Band bottom of a hexagonal array of quantum dots with plane group p3

A particle in the infinite continuum has H = −∇²/(4π²) + V. The cell is spanned by two unit vectors 120° apart. With centres in fractional coordinates, V = −10 in a disc of radius 0.08 centred at (1/3, 2/3); V = −10 in discs of radius 0.16 centred at (0, 0.2), (0.2, 0) and (0.8, 0.8); and V = 0 elsewhere. Bound its least energy E₀.

Bounds are rounded outwards (lower ones down, upper ones up), and each term in a sum's upper bound is rounded up. Percentage widths come from the printed numbers.

The discs fill f = π×0.08²/(√3/2) ≈ 0.02322 and 3×π×0.16²/(√3/2) ≈ 0.2786 of the cell. So ⟨V⟩ ≈ −3.0182, its variance is σ² ≈ 21.07, and −10 ≤ E₀ ≤ −3.01. Wave vectors are listed in the reciprocal basis, so exp(2πi G·r) is periodic for integers G = (h, j), and |G|² = (4/3)[h² + hj + j²]. The ground state is periodic, and every wave but the constant has kinetic energy t = |G|² ≥ 4/3. Temple's bound fails, since 4/3 − 10 doesn't exceed ⟨V⟩. Capping all those t at 4/3 lowers H to 4/3 + V minus 4/3 times the projector on the constant. So E is a lower bound if 4/3 + V − E is positive, with harmonic mean at least 4/3. At E = −9.11 that mean is 1/(0.02322/(4/3 − 0.89) + 0.2786/(4/3 − 0.89) + 0.69818/(4/3 + 9.11)) ≈ 1.338.

The Fourier coefficients are V(G) = Σ V f F S, where F = 2J₁(x)/x at x = 2π|G| × radius, and S is the mean of exp(−2πi G·r) over the centres. Let w sum |V(G)|² over a set of equivalent G, so that by Parseval the w total σ². Off the constant, H ≥ t − 10, so by the Schur complement any E below −26/3 with Σ w/(t − 10 − E) ≤ ⟨V⟩ − E is a lower bound. Try E = −10.14, with F and w calculated from unrounded values:

G | count | t | x | F | S | w | w/(t + 0.14) ≤
(1, 0) | 6 | 4/3 | 0.58, 1.16 | 0.958, 0.841 | −0.5 − 0.866i, 0.539 | 8.186 | 5.557
(1, 1) | 6 | 4 | 1.01, 2.01 | 0.879, 0.573 | 1, −0.064 − 0.438i | 2.998 | 0.725
(2, 0) | 6 | 16/3 | 1.16, 2.32 | 0.841, 0.462 | −0.5 + 0.866i, −0.206 | 0.960 | 0.176
(1, 2) | 6 | 28/3 | 1.54, 3.07 | 0.733, 0.203 | −0.5 + 0.866i, −0.436 − 0.709i | 1.05 | 0.111
(2, 1) | 6 | 28/3 | 1.54, 3.07 | 0.733, 0.203 | −0.5 − 0.866i, −0.436 − 0.709i | 2.468 | 0.261
(3, 0) | 6 | 12 | 1.74, 3.48 | 0.666, 0.083 | 1, −0.206 | 0.0686 | 0.006
(2, 2) | 6 | 16 | 2.01, 4.02 | 0.573, −0.037 | 1, −0.436 − 0.709i | 0.222 | 0.014
(1, 3) | 6 | 52/3 | 2.09, 4.19 | 0.544, −0.064 | −0.5 − 0.866i, −0.064 − 0.438i | 0.0220 | 0.002
(3, 1) | 6 | 52/3 | 2.09, 4.19 | 0.544, −0.064 | −0.5 + 0.866i, −0.064 − 0.438i | 0.227 | 0.013

The remaining 4.87, or 23% of σ², has t ≥ 64/3 and adds at most 0.227. The total, 7.092, is under ⟨V⟩ − E ≥ 7.121, so E₀ ≥ −10.14, which is worse than −9.11, and even than min V.

Now keep all waves below t = Λ, and write [g] for a function's matrix in them. Schur's bound subtracts ([V²] − [V]²)/(Λ − 10 − E) from [V]. Capping the kinetic energy at Λ replaces [V] by [1/(Λ + V − E)]⁻¹ − Λ + E, since a positive g is at least [1/g]⁻¹. Either way, E is a lower bound if t plus that matrix has no eigenvalue below E.

waves | Λ | Ritz (upper) | Schur | capped | width/(⟨V⟩ − E₀) | time
1 | 4/3 | −3.01 | −11.24 | −9.11 | 138% | 5 ms
7 | 4 | −6.27 | −10.67 | −8.44 | 49% | 6 ms
19 | 28/3 | −6.70 | −8.84 | −7.88 | 27% | 6 ms
73 | 28 | −7.35 | −7.60 | −7.55 | 4.5% | 22 ms
199 | 76 | −7.418 | −7.464 | −7.461 | 0.97% | 0.2 s
595 | 676/3 | −7.4325 | −7.4402 | −7.4401 | 0.17% | 2.3 s

So −7.4401 ≤ E₀ ≤ −7.4325. From 73 waves on, the width falls about as Λ^−1.6. The Ritz state has kinetic energy 1.4, and 0.0062% and 89% of its weight in the two sets of discs, which fill 2.3% and 28%.

Second-order perturbation theory has Σw/t ≈ 6.140 + 0.750 + 0.180 + 0.113 + 0.264 + 0.006 + 0.014 + 0.001 + 0.013, plus at most 0.229. Its energy, in [−10.73, −10.49], is provably too low.

At other strengths:

V scaled by | ⟨V⟩ | capped, one wave | E₀ from 199 waves
−1 | 3.02 | 0.36 | [0.777, 0.785]
0.25 | −0.75 | −1.75 | [−1.275, −1.271]
1 | −3.02 | −9.11 | [−7.461, −7.418]
4 | −12.07 | −39.08 | [−36.08, −35.89]